Weighted clusters for the spin-1/2 Heisenberg model on a five-coordinated hexagonal net, J = (0.2, 0.3, 1)

Spins 1/2 sit on an infinite five-coordinated hexagonal net. Its 3D cell has six sites (A1 to A6), and A3(−1,0,0) is A3 shifted by (−1,0,0) cells. Each cell's 15 bonds form three symmetry classes:
class 1, J₁ = 0.2: A1–A2, A1–A3(−1,0,0), A2–A3(−1,0,−1), A4–A5(−1,0,0), A4–A6(0,1,1), A5–A6(1,1,0) (making chains)
class 2, J₂ = 0.3: A1–A5(0,1,0), A2–A6, A3–A4 (making dimers)
class 3, J₃ = 1: A1–A2(1,1,0), A1–A3, A2–A3(−1,−1,−1), A4–A5, A4–A6(0,0,1), A5–A6 (making chains)
H = Σ J Sᵢ·Sⱼ counts each bond once, with ħ = 1. Bound the ground-state energy per site, e.

Bounds are rounded outwards (lower ones down, upper ones up). Unless stated otherwise, gaps and percentages come from the printed numbers.

Let c₁, c₂, c₃ be the means of ⟨S·S⟩ over each class. Then e = 0.2 c₁ + 0.15 c₂ + c₃. Adding angular momenta shows 2c₃ ≥ −1 on a two-arm star (A1, A3, A2(1,1,0)), c₂ + 2c₃ ≥ −5/4 on a three-arm star (A1, A3, A5(0,1,0), A2(1,1,0)) and c₁ + 2c₃ ≥ −5/4 on a three-arm star (A1, A2, A3, A2(1,1,0)). Multiplying by 0.15, 0.15 and 0.2 and summing gives e ≥ −0.5875.

Any state bounds e from above. These repeat a unit along the given cell vectors, perhaps with commuting or disjoint gates on top, so that interval arithmetic can evaluate them on the infinite lattice.
optimized unit | repeated by | e ≤
twelve unentangled spins | (1,0,0) (0,1,0) (0,0,2) | −0.3375 + 10⁻⁶
twelve spins with 30 commuting gates exp(−iθSᶻSᶻ), one a bond, in local axes | (1,0,0) (0,1,0) (0,0,2) | −0.4612
two 12-site clusters | (1,2,0) (1,1,−2) (1,0,0) | −0.4588
two 12-site clusters joined by four 4-site gates | (1,2,0) (1,0,0) (0,0,2) | −0.4700

For Anderson's cluster bound, spread one cell's total couplings, 1.2 for c₁, 0.9 for c₂ and 6 for c₃, over the matching terms in a cluster, to make an operator W. Averaged over its symmetry copies, ⟨W⟩ = 6e in the ground state, so e ≥ λ/6 for its lowest eigenvalue λ. The weights can be tuned, and other terms added with weights that cancel over equivalent places, since neither changes that average. These are six of 48 clusters tried with tuned weights, each the best trade-off of bound and simplicity in its size range, except III, picked as a weaker contrast:
I, a hexagon: A1, A2, A6, A4(0,0,−1), A3(0,0,−1), A2(1,1,0)
II, a class-2 bond with six of its eight neighbours: A1, A5(0,1,0), A6(0,1,0), A2(1,1,0), A3, A4(0,1,0), A3(−1,0,0), A4(1,1,0)
III, a hexagon with two of its 18 neighbours: A1, A3, A4, A5(−1,0,0), A4(−1,0,0), A3(−1,0,0), A2(0,0,1), A6(0,1,1)
IV, a class-2 bond with six of its eight neighbours and two further sites: A1, A5(0,1,0), A6(0,1,0), A2(1,1,0), A3, A4(0,1,0), A3(−1,0,0), A4(1,1,0), A6(0,1,1), A2(1,1,1)
V, a class-2 bond with its eight neighbours and two further sites: A1, A5(0,1,0), A6(0,1,0), A2(1,1,0), A3, A4(0,1,0), A3(−1,0,0), A4(1,1,0), A2, A6(1,2,0), A6(0,1,1), A2(1,1,1)
VI, a class-2 bond with its eight neighbours and four further sites: A1, A5(0,1,0), A6(0,1,0), A2(1,1,0), A3, A4(0,1,0), A3(−1,0,0), A4(1,1,0), A2, A6(1,2,0), A6(0,1,1), A2(1,1,1), A2(0,1,1), A6(1,1,1)

The table has certified lower bounds on e, with the number of free weights in brackets. The gap is from a row's best bound to the best trial state's energy, relative to that energy's magnitude, 0.4700.
cluster | sites | bonds by class | equal weights | tuned weights | added pair terms | added four-site terms | gap | seconds
I | 6 | 1+2+3 | −0.7071 | −0.6343 (3) | −0.6342 (4) | none free | 35% | <0.1
II | 8 | 2+1+4 | −0.5507 | −0.5507 (1) | −0.5504 (2) | none free | 17% | 0.1
III | 8 | 4+2+2 | −0.8311 | −0.7759 (1) | −0.7631 (4) | −0.7631 (7) | 62% | 0.1
IV | 10 | 2+1+6 | −0.5871 | −0.5412 (2) | −0.5354 (8) | −0.5353 (11) | 14% | 0.2
V | 12 | 4+1+6 | −0.5744 | −0.5320 (3) | −0.5287 (9) | not run | 12% | 0.3
VI | 14 | 4+3+8 | −0.6131 | −0.5309 (5) | −0.5280 (13) | not run | 12% | 3
On VI, tuned weights close 57% of the gap from −0.6131 and added pair terms 2.0%. The 6 sites of I beat the 8 of III by 0.1289.

Number the sites of VI from 1 to 14. Each row's terms share its weight evenly.
for | terms | equal weight | mean in a ground state of that W | tuned weight
c₁ | 1–7, 2–8 | 0.6 | −0.092 | 0.64
c₁ | 1–9, 2–10 | 0.6 | −0.217 | 0.56
c₂ | 1–2 | 0.3 | −0.116 | 0.89
c₂ | 11–13, 12–14 | 0.6 | −0.108 | 0.01
c₃ | 1–4, 2–3 | 1.5 | −0.617 | 2.31
c₃ | 1–5, 2–6 | 1.5 | −0.250 | 2.93
c₃ | 5–12, 6–11 | 1.5 | −0.669 | 0.72
c₃ | 7–13, 8–14 | 1.5 | −0.726 | 0.04
Equal weights let c₃ be −0.726 on 7–13 but −0.250 on the equivalent 1–5. Tuning gives these two terms the weights 0.020 and 1.5, and both means become −0.470 in a mixture of the tuned W's lowest states. For total Sᶻ = 0, 1, 2, 3, 4, W's lowest levels are −3.1852, −3.1771, −3.1550, −3.1136, −2.9356, and no other sector goes below the least of them. With these rounded weights, interval Cholesky factorization proves W ≥ −3.1852, so e ≥ −0.5309.

That optimum still tells apart operators that the lattice makes equivalent. Added terms equalize the sets (a), (b) and (c) in turn, each the best of up to four tried, using four of the eight further free weights.
set | added terms | mean just before its turn | weight
(a) | S·S on 1–3, 2–4 | 0.148 | 0.11
(a) | S·S on 5–14, 6–13 | 0.127 | −0.26
(a) | S·S on 7–11, 8–12 | 0.175 | 0.15
(b) | S·S on 1–11, 2–12 | −0.100 | 0.06
(b) | S·S on 3–7, 4–8 | −0.158 | −0.06
(c) | S·S on 1–12, 2–11 | 0.244 | −1.75
(c) | S·S on 3–6, 4–5 | 0.246 | 1.75
The eight earlier weights are now 0.64, 0.56, 0.92, −0.02, 2.65, 2.95, 0.39, 0.01. With this rounding, W ≥ −3.1704, so e ≥ −0.5284, a gain of 0.0025. With unrounded weights, the three steps bring 56%, 29% and 15% of the gain. The table's −0.5280 comes from a separate certificate, with all 13 free weights tuned to seven decimals.

The best lower bound is the table's entry for VI with added pair terms, whose certificate isn't printed. So −0.5280 ≤ e ≤ −0.4700, which is 0.1325 to 0.1905 below the unentangled state's −0.3375. Quantum Monte Carlo on 1296 sites at temperature 1/40 gives an uncertified −0.4773 ± 0.0001, 87% of the way from the lower bound to the upper.
uncertified mean | optimum of cluster VI | best trial state | difference × coefficient in e
c₁ | −0.1734 | −0.1305 | 0.0086
c₂ | −0.1448 | −0.1508 | −0.0009
c₃ | −0.4715 | −0.4213 | 0.0502
The last column adds up to 0.0579, which differs from cluster VI's gap of 0.0580 owing to rounding.

Retuning cluster V, without added terms, at other values of J₂ gives these bounds, beside its uncertified means:
J₂ | e ≥ | c₁ | c₂ | c₃
−0.3 | −0.5269 | −0.17 | 0.11 | −0.48
−0.1 | −0.5183 | −0.16 | 0.06 | −0.48
0.1 | −0.5194 | −0.17 | −0.08 | −0.48
0.5 | −0.5535 | −0.20 | −0.26 | −0.45
0.7 | −0.5831 | −0.20 | −0.33 | −0.43
1.1 | −0.6627 | −0.19 | −0.45 | −0.37
Used as a trial state at another J₂, the original ground state has energy e + (0.5 c₂)(J₂ − 0.3), which can't be below that row's bound. Since e ≤ −0.4700, J₂ = 1.1 gives c₂ ≥ (−0.6627 + 0.4700)/0.4 ≥ −0.482 and J₂ = −0.3 gives c₂ ≤ (−0.5269 + 0.4700)/(−0.3) ≤ 0.190.